The anatomy of a DQG certificate for doublet MoCH₂⁺, (9e, 9o)

The model geometry, chosen for the doublet, is planar Cs, with these bond lengths in Å: Mo–C 1.78; C–H1 1.19; C–H2 1.11. Angles: H1–C–H2 117°, H1–C–Mo 78°. H is the Coulomb Hamiltonian of 9 electrons in the 9 natural orbitals of a ²A″ CASSCF/def2-SVP (core potential on Mo) solution, with 6 inner orbitals (5 a′, 1 a″) kept full. This finite model is defined by its integrals in double precision, and its lower bounds say nothing about the continuum.

Orbitals (Cs labels; main atomic weights):
1 (a′): σ(C–H1); H1 1s 36%, C 2p 35%
2 (a′): σ(Mo–C); C 2p 42%, Mo 4d 41%
3 (a″): π(Mo–C); Mo 4d 52%, C 2p 47%
4 (a′), 5 (a″): Mo 4d
6 (a′): on Mo; Mo 4d 74%, Mo 5s 15%
7 (a″): π*(Mo–C); C 2p 52%, Mo 4d 46%
8 (a′): mixed; Mo 4d 50%, C 2p 33%
9 (a′): σ*(C–H1); H1 1s 34%, C 2p 28%, non-valence 11%

The determinant Φ with occupations |222210000⟩ and unpaired spins up lies at −106.0961 hartree. E is H's lowest doublet eigenvalue, in millihartree (mEh) from there, and −E will be called the correlation energy. Which spin and symmetry blocks of the D, Q and G conditions carry the lower bound, and which squares hold its slack?

Energy bounds are rounded outwards (lower ones down, upper ones up). The gaps and percentages that follow come from the printed numbers, except the channels' shares in Φ and Ψ, which are rounded to add up to 100%.

⟨H⟩ is linear in the one- and two-electron density matrices (the moments), so its minimum under conditions that every state obeys is a lower bound, here certified in interval arithmetic. The minimizing moments are called the optimum. With annihilators a, occupations n = a†a and their total N, ⟨B†B⟩ ≥ 0 for any linear combination B of monomials aa (D), a†a† (Q) or a†a (G). The moments are averaged over the doublet (Φ's and Ψ's below, too), and obey the sum rules ⟨S²⟩ = 3/4 and ⟨X(N − 9)⟩ = 0 for X = 1 or a†a. So the 9 electrons form 12 singlet and 24 triplet pairs, as do the 9 holes. The singlet operators are P(p,q) = (a_p↑a_q↓ + a_q↑a_p↓)/√2, P(p,p) = a_p↑a_p↓ and C(p,q) = (a†_p↑a_q↑ + a†_p↓a_q↓)/√2, and the triplets are represented by R(p,q) = a_p↑a_q↑ and M(p,q) = a†_p↑a_q↓. Each condition thus splits into a singlet and a triplet channel, which are matrices with a row for each operator.

Full CI (4,396 ²A″ functions) gives a state Ψ with the leading weights |222210000⟩ 0.669, |222012000⟩ 0.172, |222111000⟩ 0.057, |220210200⟩ 0.023, |211210110⟩ 0.015, |202210020⟩ 0.0078 and occupations 1.977, 1.937, 1.891, 1.546, 0.999, 0.454, 0.109, 0.061, 0.026. Another doublet lies only about 3.7 mEh higher, so an optimum may resemble a mixture of states more than Ψ. Ψ proves E ≤ −134.7 and is numerically exact, so a lower bound's gap to that is its own slack. DQG gives E ≥ −172.0 in 0.7 s, a gap of 37.3 mEh, or 28% of the correlation energy.

The multipliers found write H − L = Σ w B†B, with L the bound and w ≥ 0 in mEh, up to the sum rules and the spin average. So in Φ the squares add up to −L = 172 mEh. These are the largest, with the leading terms of each normalized B (all such details are uncertified).
block | terms of B that annihilate Φ | its other terms | w | ⟨B†B⟩ in Φ | product
G singlet A′ | 0.47 C(2,8) + 0.42 C(3,7) + 0.38 C(1,9) + … | 0.28 C(5,5) + 0.25 C(4,4) − 0.25 C(1,1) + 0.20 C(7,3) + 0.15 C(8,2) + … | 1266 | 0.075 | 95.0
G triplet A′ | 0.52 M(9,9) + 0.46 M(1,1) + 0.28 M(2,2) + … | 0.09 M(5,5) + 0.07 M(7,3) + 0.05 M(8,2) + 0.03 M(9,1) + 0.02 M(6,1) + … | 709 | 0.013 | 9.22
G singlet A′ | 0.40 C(1,8) + 0.38 C(4,6) + 0.28 C(7,7) + … | 0.27 C(3,3) + 0.26 C(6,4) − 0.22 C(4,4) − 0.11 C(2,2) − 0.11 C(5,3) + … | 74.3 | 0.091 | 6.76
G singlet A′ | 0.64 C(1,9) + 0.37 C(9,9) − 0.28 C(1,2) + … | 0.34 C(1,1) − 0.14 C(2,2) − 0.09 C(3,3) − 0.08 C(5,5) + 0.08 C(9,1) + … | 528 | 0.011 | 5.81
That is 68% of the sum.

In Ψ they add up to the gap, and the bound would be exact if every B annihilated Ψ. These are the largest there.
block | terms of B that annihilate Φ | its other terms | w | ⟨B†B⟩ in Ψ | product
G singlet A′ | 0.47 C(2,8) + 0.42 C(3,7) + 0.38 C(1,9) + … | 0.28 C(5,5) + 0.25 C(4,4) − 0.25 C(1,1) + 0.20 C(7,3) + 0.15 C(8,2) + … | 1266 | 0.0029 | 3.67
G triplet A′ | 0.52 M(9,9) + 0.46 M(1,1) + 0.28 M(2,2) + … | 0.09 M(5,5) + 0.07 M(7,3) + 0.05 M(8,2) + 0.03 M(9,1) + 0.02 M(6,1) + … | 709 | 0.0041 | 2.91
G singlet A′ | 0.40 C(1,8) + 0.38 C(4,6) + 0.28 C(7,7) + … | 0.27 C(3,3) + 0.26 C(6,4) − 0.22 C(4,4) − 0.11 C(2,2) − 0.11 C(5,3) + … | 74.3 | 0.034 | 2.53
G singlet A″ | 0.48 C(3,9) + 0.38 C(7,8) + 0.32 C(2,7) + … | −0.22 C(6,5) + 0.05 C(5,4) − 0.05 C(6,3) − 0.04 C(7,4) + 0.04 C(8,5) + … | 86.3 | 0.027 | 2.33
That is 31% of the sum.

Each channel's share of those two sums, over all its squares before rounding, and the bound without it:
channel | rows | in Φ | in Ψ | E ≥ without it | factor on the gap
D singlet | 45 | 7% | 5% | −180.6 | ×1.23
D triplet | 36 | < 1% | 4% | −173.2 | ×1.03
Q singlet | 45 | 7% | 6% | −178.5 | ×1.17
Q triplet | 36 | < 1% | 3% | −172.5 | ×1.01
G singlet | 81 | 75% | 64% | −1526 | ×37.3
G triplet | 81 | 11% | 18% | −224.0 | ×2.39

Without the G singlet, the optimum violates G, for example on orbitals 1 [σ(C–H1)], 2 [σ(Mo–C)], 5 [Mo 4d] and 8 [mixed]. Take B₁ = n₁↑, B₂ = n₅↓ and B₃ = a†₂↑a₈↑.
rounded mean of | Ψ | optimum
B₁†B₁ = n₁↑ | 0.988 | 0.567
B₂†B₂ = n₅↓ | 0.500 | 0.501
B₃†B₃ = (1−n₂↑)n₈↑ = n₈↑ − n₂↑n₈↑ | 0.027 | 0.246
B₁†B₂ = n₁↑n₅↓ | 0.494 | 0.471
B₁†B₃ = n₁↑a†₂↑a₈↑ | 0.000 | 0.239
B₂†B₃ = n₅↓a†₂↑a₈↑ | −0.009 | −0.185
For B = B₁ − B₂ − B₃, the last column gives ⟨B†B⟩ = 0.567 + 0.501 + 0.246 − 2×0.471 − 2×0.239 − 2×0.185 = −0.476, against 0.509 in Ψ.

Without the G triplet, the optimum violates G, for example on orbitals 7 [π*(Mo–C)] and 8 [mixed]. Take B₁ = a†₇↑a₇↓ and B₂ = a†₈↑a₈↓.
rounded mean of | Ψ | optimum
B₁†B₁ = (1−n₇↑)n₇↓ = n₇↓ − n₇↑n₇↓ | 0.019 | −0.003
B₂†B₂ = (1−n₈↑)n₈↓ = n₈↓ − n₈↑n₈↓ | 0.016 | −0.004
B₁†B₂ = a†₇↓a₇↑a†₈↑a₈↓ = a†₇↓a†₈↑a₈↓a₇↑ | −0.006 | −0.026
The last column's −0.004 for B₂ is already impossible, and the cross term makes it worse. For B = B₁ + B₂, ⟨B†B⟩ = −0.003 − 0.004 − 2×0.026 = −0.059, against 0.023 in Ψ.

Without the D singlet, the optimum violates D, for example on orbitals 5 [Mo 4d] and 6 [on Mo]. Take B₁ = a₅↓a₅↑ and B₂ = a₆↓a₆↑.
rounded mean of | Ψ | optimum
B₁†B₁ = n₅↑n₅↓ | 0.001 | 0.141
B₂†B₂ = n₆↑n₆↓ | 0.192 | 0.069
B₁†B₂ = a†₅↑a†₅↓a₆↓a₆↑ | 0.000 | −0.187
In the last column the cross term's size exceeds the Cauchy–Schwarz limit √(0.141×0.069) = 0.099. For B = B₁ + B₂, ⟨B†B⟩ = 0.141 + 0.069 − 2×0.187 = −0.164, against 0.193 in Ψ.

Without the Q singlet, the optimum violates Q, for example on orbitals 3 [π(Mo–C)], 4 [Mo 4d] and 6 [on Mo]. Take B₁ = a†₆↑a†₆↓, B₂ = a†₄↑a†₄↓ and B₃ = a†₃↑a†₃↓.
rounded mean of | Ψ | optimum
B₁†B₁ = (1−n₆↑)(1−n₆↓) = 1 − n₆↑ − n₆↓ + n₆↑n₆↓ | 0.738 | 0.593
B₂†B₂ = (1−n₄↑)(1−n₄↓) = 1 − n₄↑ − n₄↓ + n₄↑n₄↓ | 0.192 | 0.144
B₃†B₃ = (1−n₃↑)(1−n₃↓) = 1 − n₃↑ − n₃↓ + n₃↑n₃↓ | 0.035 | 0.060
B₁†B₂ = a₆↓a₆↑a†₄↑a†₄↓ = a†₄↑a†₄↓a₆↓a₆↑ | −0.373 | −0.293
B₁†B₃ = a₆↓a₆↑a†₃↑a†₃↓ = a†₃↑a†₃↓a₆↓a₆↑ | −0.010 | −0.117
B₂†B₃ = a₄↓a₄↑a†₃↑a†₃↓ = a†₃↑a†₃↓a₄↓a₄↑ | 0.007 | −0.044
For B = B₁ + 2B₂ + 2B₃, the last column gives ⟨B†B⟩ = 0.593 + 4×0.144 + 4×0.060 − 4×0.293 − 4×0.117 − 8×0.044 = −0.583, against 0.170 in Ψ.

Without the D triplet, the optimum violates D, for example on orbitals 3 [π(Mo–C)], 4 [Mo 4d], 7 [π*(Mo–C)] and 9 [σ*(C–H1)]. Take B₁ = a₉↑a₄↑ and B₂ = a₇↑a₃↑.
rounded mean of | Ψ | optimum
B₁†B₁ = n₄↑n₉↑ | 0.0086 | 0.0015
B₂†B₂ = n₃↑n₇↑ | 0.0054 | 0.0014
B₁†B₂ = a†₄↑a†₉↑a₇↑a₃↑ | 0.0002 | 0.0051
In the last column the cross term's size exceeds the Cauchy–Schwarz limit √(0.0015×0.0014) = 0.0014. For B = B₁ − B₂, ⟨B†B⟩ = 0.0015 + 0.0014 − 2×0.0051 = −0.0073, against 0.0136 in Ψ.

Dropping a single symmetry block of G gives these lower bounds, and factors on the gap.
symmetry | rows | singlet | triplet
A′ | 45 | −1515 (×37.0) | −222.5 (×2.35)
A″ | 36 | −203.8 (×1.85) | −172.3 (×1.01)